Ground-state bootstrap of four planar rotors with dipole-like coupling

The angles φⱼ have period 2π, and nⱼ = −i ∂/∂φⱼ has no cut-off. H = n₁² + n₂² + n₃² + n₄² + V, with
  V = −0.75 cos(φ₁ + φ₄) − 0.25 cos(φ₁ − φ₄) − 0.75 cos(φ₂ + φ₃) − 0.75 cos(φ₂ + φ₄) − 0.25 cos(φ₂ − φ₄) − 0.25 cos(φ₂ − φ₃).
Bound the ground energy E₀ on both sides.

Bounds are rounded outwards (lower ones down, upper ones up). Gaps and growth factors come from the printed numbers.

The ground state is invariant under (φ₁, φ₂, φ₃, φ₄) → (−φ₁, −φ₂, −φ₃, −φ₄), (φ₁, φ₂, φ₃, φ₄) → (φ₁ + π, φ₂ + π, φ₃ + π, φ₄ + π) and (φ₁, φ₂, φ₃, φ₄) → (φ₃, φ₄, φ₁, φ₂). For an angle θ, write i[H, θ] = 2κm with [θ, m] = i, and V′ = i[m, V]. The stationarity of m sin tθ is the recursion 2κt⟨m cos tθ m⟩ = ⟨V′ sin tθ⟩ − ½κt³⟨cos tθ⟩. For instance, at t = 1:
  θ = φ₁ + φ₄: κ = 2, m = 0.5n₁ + 0.5n₄, V′ = 0.75 sin(φ₁ + φ₄) + 0.375 sin(φ₂ + φ₄) − 0.125 sin(φ₂ − φ₄)
    ⟨m cos θ m⟩ = (6 + ⟨cos(φ₁ + φ₂)⟩ − 16⟨cos(φ₁ + φ₄)⟩ + 3⟨cos(φ₁ − φ₂)⟩ − 6⟨cos(2φ₁ + 2φ₄)⟩ − 3⟨cos(φ₁ + φ₂ + 2φ₄)⟩ − ⟨cos(φ₁ − φ₂ + 2φ₄)⟩)/64
  θ = φ₁ − φ₄: κ = 2, m = 0.5n₁ − 0.5n₄, V′ = 0.25 sin(φ₁ − φ₄) − 0.375 sin(φ₂ + φ₄) + 0.125 sin(φ₂ − φ₄)
    ⟨m cos θ m⟩ = (2 + 3⟨cos(φ₁ + φ₂)⟩ − 16⟨cos(φ₁ − φ₄)⟩ + ⟨cos(φ₁ − φ₂)⟩ − 2⟨cos(2φ₁ − 2φ₄)⟩ − ⟨cos(φ₁ + φ₂ − 2φ₄)⟩ − 3⟨cos(φ₁ − φ₂ − 2φ₄)⟩)/64
  θ = φ₂ + φ₄: κ = 2, m = 0.5n₂ + 0.5n₄, V′ = 0.375 sin(φ₁ + φ₄) − 0.125 sin(φ₁ − φ₄) + 0.375 sin(φ₂ + φ₃) + 0.75 sin(φ₂ + φ₄) + 0.125 sin(φ₂ − φ₃)
    ⟨m cos θ m⟩ = (6 + ⟨cos(φ₁ + φ₂)⟩ + 3⟨cos(φ₁ − φ₂)⟩ − 16⟨cos(φ₂ + φ₄)⟩ + ⟨cos(φ₃ + φ₄)⟩ + 3⟨cos(φ₃ − φ₄)⟩ − 3⟨cos(φ₁ + φ₂ + 2φ₄)⟩ − ⟨cos(φ₁ − φ₂ − 2φ₄)⟩ − 3⟨cos(2φ₂ + φ₃ + φ₄)⟩ − 6⟨cos(2φ₂ + 2φ₄)⟩ − ⟨cos(2φ₂ − φ₃ + φ₄)⟩)/64

For a real periodic F, H is the local energy ε = (H exp F)/exp F plus a positive form in the operators ∂ⱼ − ∂ⱼF. Take
  F = 0.28 cos(φ₁ + φ₄) + 0.15 cos(φ₁ − φ₄) + 0.28 cos(φ₂ + φ₃) + 0.22 cos(φ₂ + φ₄) + 0.07 cos(φ₂ − φ₄) + 0.15 cos(φ₂ − φ₃)
  ∂₁F = −0.28 sin(φ₁ + φ₄) − 0.15 sin(φ₁ − φ₄)
  ∂₂F = −0.28 sin(φ₂ + φ₃) − 0.22 sin(φ₂ + φ₄) − 0.07 sin(φ₂ − φ₄) − 0.15 sin(φ₂ − φ₃)
  ∂₃F = −0.28 sin(φ₂ + φ₃) + 0.15 sin(φ₂ − φ₃)
  ∂₄F = −0.28 sin(φ₁ + φ₄) + 0.15 sin(φ₁ − φ₄) − 0.22 sin(φ₂ + φ₄) + 0.07 sin(φ₂ − φ₄)
  ε = −0.2551 − 0.0526 cos(φ₁ + φ₂) − 0.19 cos(φ₁ + φ₄) + 0.05 cos(φ₁ − φ₄) − 0.0721 cos(φ₁ − φ₂) − 0.19 cos(φ₂ + φ₃) − 0.31 cos(φ₂ + φ₄) − 0.11 cos(φ₂ − φ₄) + 0.05 cos(φ₂ − φ₃) − 0.0526 cos(φ₃ + φ₄) − 0.0721 cos(φ₃ − φ₄) + 0.0784 cos(2φ₁ + 2φ₄) + 0.0225 cos(2φ₁ − 2φ₄) + 0.0616 cos(φ₁ + φ₂ + 2φ₄) + 0.0105 cos(φ₁ + φ₂ − 2φ₄) + 0.0196 cos(φ₁ − φ₂ + 2φ₄) + 0.033 cos(φ₁ − φ₂ − 2φ₄) + 0.0784 cos(2φ₂ + 2φ₃) + 0.0616 cos(2φ₂ + φ₃ + φ₄) + 0.0196 cos(2φ₂ + φ₃ − φ₄) + 0.0484 cos(2φ₂ + 2φ₄) + 0.0049 cos(2φ₂ − 2φ₄) + 0.033 cos(2φ₂ − φ₃ + φ₄) + 0.0105 cos(2φ₂ − φ₃ − φ₄) + 0.0225 cos(2φ₂ − 2φ₃)
A sum of squares proves ε ≥ −0.99, so E₀ ≥ −0.99.

At level L, an operator O combines products of up to L of V's exponentials, and of up to L − 1 with one nⱼ. Every state has ⟨O†O⟩ ≥ 0, and the ground state is stationary and has ⟨O†[H, O]⟩ ≥ 0 too. The least and greatest ⟨H⟩ that they allow bound E₀, by exactly checked semidefinite duals. The gap is from the lower bound to the best trial energy, relative to the energy gained from V, −E₀ ≈ 0.479.

L | operators | lower, from ⟨O†O⟩ alone | lower | upper | gap | seconds
1 | 17 | −0.875 | −0.638 | none | 0.33 | 0.2
2 | 125 | −0.505 | −0.4864 | 1.231 | 0.016 | 52

Trial states give E₀ ≤ −0.238 (a product state) and E₀ ≤ −0.4789 (all |nⱼ| ≤ 6). With constraints left out at level 2:

restriction | lower | distance from the best trial energy grows by
no exponential multiplies an nⱼ | −0.511 | ×4.3
⟨O†[H, O]⟩ ≥ 0 only at level 1, stationarity kept | −0.500 | ×2.8
no new operator uses φ₂ + φ₄ | −0.509 | ×4.0

The constraints bound other means too. The last two columns are uncertified.

mean of | certified at level 2, with ⟨H⟩ ≤ the trial energy | an optimum of ⟨O†O⟩ ≥ 0 at level 1 | product state
cos(φ₁ − φ₄) | [0.156, 0.225] | 0.40 | 0.32
cos(φ₁ + φ₄) | [0.344, 0.408] | 0.50 | 0.32